Building a superpotential for a potential that changes its power in two dimensions, one function at a time

In the continuum in two dimensions, H = −∇² + V(r) (ħ = 1, mass ½), with V(r) = 4r²/(1 + r). Bound the lowest level E with m = 0 and with |m| = 2 by factorizing H. Errors are relative to the kinetic energy.

Bounds are rounded outwards (lower ones down, upper ones up). Errors come from the printed numbers, unless stated otherwise.

For m = 0 and any φ(r), let A = d/dr − 1/(2r) + φ. On reduced radial functions H = A†A + L, where L = V + φ′ + φ/r − φ², so E ≥ inf L (Barta), as A†A ≥ 0. If the solution of Au = 0 has a finite norm and energy, it gives the upper bound ⟨L⟩. Maximizing inf L is a convex problem. Of 32 candidate terms, each step adds the one that does best and can be rounded and proved in interval arithmetic, with near ties going to the shorter formula. A few of the others, picked by rank, are compared with it, using unrounded and uncertified optima. The tables give each step's bounds, L at a few radii, and the time to round and prove the lower bound. Errors are measured from the middle of the node count's interval.

1. Alone, r/√(4 + r²) leaves an error of 5.5%. Using r/(4 + r²) instead would make it 3.3 times as large, and using r e^(−0.25r²) instead would make it 4.3 times as large. With φ = 2.7r/√(4 + r²), L = 5.4/√(4 + r²) + 4r²/(1 + r) − 7.29r²/(4 + r²) − 2.7r²/(4 + r²)^(3/2) ≥ 2.697, tightest at r ≈ 0 and 1.2. Here u = √r exp(−2.7√(4 + r²)).
2. Adding r e^(−4r²) removes 40% of the error. That gain would be 89% as large with r e^(−5r), 72% with e^(−r) and under 1% with 1/r. With φ = 2.64r/√(4 + r²) + 0.05r e^(−4r²), L = 5.28/√(4 + r²) + 4r²/(1 + r) − 6.9696r²/(4 + r²) − 2.64r²/(4 + r²)^(3/2) + 0.1e^(−4r²) − 0.4r²e^(−4r²) − 0.264r²e^(−4r²)/√(4 + r²) − 0.0025r²e^(−8r²) ≥ 2.723, tightest at r ≈ 0.96. Here u = √r exp(0.00625e^(−4r²) − 2.64√(4 + r²)).
3. Adding r e^(−0.25r²) removes 67% of the error. That gain would be 79% as large with r/(4 + r²), 1.9% with √(1 + r) and under 1% with 1/r. With φ = 3.1r/√(4 + r²) + 0.06r e^(−4r²) − 0.232r e^(−0.25r²), φ′ = 12.4/(4 + r²)^(3/2) + 0.06(1 − 8r²)e^(−4r²) + 0.116(r² − 2)e^(−0.25r²) and L ≥ 2.749, tightest at r ≈ 0.48 and 1.3.
4. Adding r/√(0.25 + r²) removes 88% of the error. That gain would be 92% as large with r/(4 + r²). With φ = 3.255r/√(4 + r²) − 0.022r e^(−4r²) − 0.433r e^(−0.25r²) + 0.1051r/√(0.25 + r²), φ′ = 13.02/(4 + r²)^(3/2) + 0.022(8r² − 1)e^(−4r²) + 0.2165(r² − 2)e^(−0.25r²) + 0.2102/(1 + 4r²)^(3/2) and L ≥ 2.7605, tightest at r ≈ 0.40 and 0.99.

A validated node count gives 2.7620007 < E < 2.7620008, with a kinetic energy near 1.18.
step | lower | error | upper | error | L(0.06) | L(0.36) | L(0.75) | L(1.3) | L(2) | time
1 | 2.697 | 5.5% | 2.7644 | 0.20% | 2.705 | 2.768 | 2.759 | 2.702 | 3.120 | 20 ms
2 | 2.723 | 3.3% | 2.7665 | 0.38% | 2.742 | 2.738 | 2.725 | 2.753 | 3.249 | 40 ms
3 | 2.749 | 1.1% | 2.76237 | 0.031% | 2.757 | 2.752 | 2.760 | 2.750 | 2.892 | 70 ms
4 | 2.7605 | 0.13% | 2.762017 | 0.0014% | 2.7660 | 2.7608 | 2.7615 | 2.7614 | 2.7663 | 0.1 s

Refitting without one term multiplies the final unrounded error by 130 (r/√(4 + r²)), 2.7 (r e^(−4r²)), 17 (r e^(−0.25r²)) and 8.5 (r/√(0.25 + r²)). At step 4 the dual optimum (uncertified), the lowest-energy distribution that these terms can't rule out, puts probabilities 0.44, 0.44 and 0.12 at r ≈ 0.399, 0.991 and 1.71. Its ⟨r⟩ ≈ 0.817 and ⟨V⟩ ≈ 1.59 compare with the true 0.813 and 1.58.

For |m| = 2, L = V + φ′ + 5φ/r − φ².

1. Alone, r e^(−0.2r) leaves an error of 5.2%. Using r e^(−0.04r²) instead would make it 1.6 times as large, and using r/√(4 + r²) instead would make it 1.6 times as large. With φ = 1.4r e^(−0.2r), L = 8.4e^(−0.2r) − 0.28r e^(−0.2r) + 4r²/(1 + r) − 1.96r²e^(−0.4r) ≥ 7.04, tightest at r ≈ 1.8.
2. Adding r e^(−0.25r²) removes 89% of the error. That gain would be 95% as large with r/(4 + r²). With φ = 1.56r e^(−0.2r) − 0.246r e^(−0.25r²), L = 9.36e^(−0.2r) − 0.312r e^(−0.2r) + 4r²/(1 + r) − 2.4336r²e^(−0.4r) − 1.476e^(−0.25r²) + 0.123r²e^(−0.25r²) + 0.76752r²e^(−0.05r(4 + 5r)) − 0.060516r²e^(−0.5r²) ≥ 7.174, tightest at r ≈ 1.1 and 2.2.
3. Adding r e^(−0.04r²) removes 12% of the error. That gain would be 78% as large with r/√(25 + r²). With φ = 1.8r e^(−0.2r) − 0.28r e^(−0.25r²) − 0.1713r e^(−0.04r²), φ′ = 0.36(5 − r)e^(−0.2r) + 0.14(r² − 2)e^(−0.25r²) + 0.006852(2r² − 25)e^(−0.04r²) and L ≥ 7.176, tightest at r ≈ 1.2 and 2.3.

A validated node count gives 7.1911 < E < 7.1912, with a kinetic energy near 2.91.
step | lower | error | upper | error | L(0.6) | L(1.1) | L(1.6) | L(2.2) | L(3) | time
1 | 7.04 | 5.2% | u ∉ L² | – | 7.65 | 7.27 | 7.07 | 7.13 | 7.84 | 10 ms
2 | 7.174 | 0.59% | u ∉ L² | – | 7.244 | 7.174 | 7.185 | 7.175 | 7.381 | 40 ms
3 | 7.176 | 0.52% | u ∉ L² | – | 7.295 | 7.178 | 7.185 | 7.177 | 7.326 | 60 ms

At step 3 the dual optimum (uncertified), the lowest-energy distribution that these terms can't rule out, puts probabilities 0.55 and 0.45 at r ≈ 1.24 and 2.23. Its ⟨r⟩ ≈ 1.69 and ⟨V⟩ ≈ 4.28 compare with the true 1.68 and 4.29.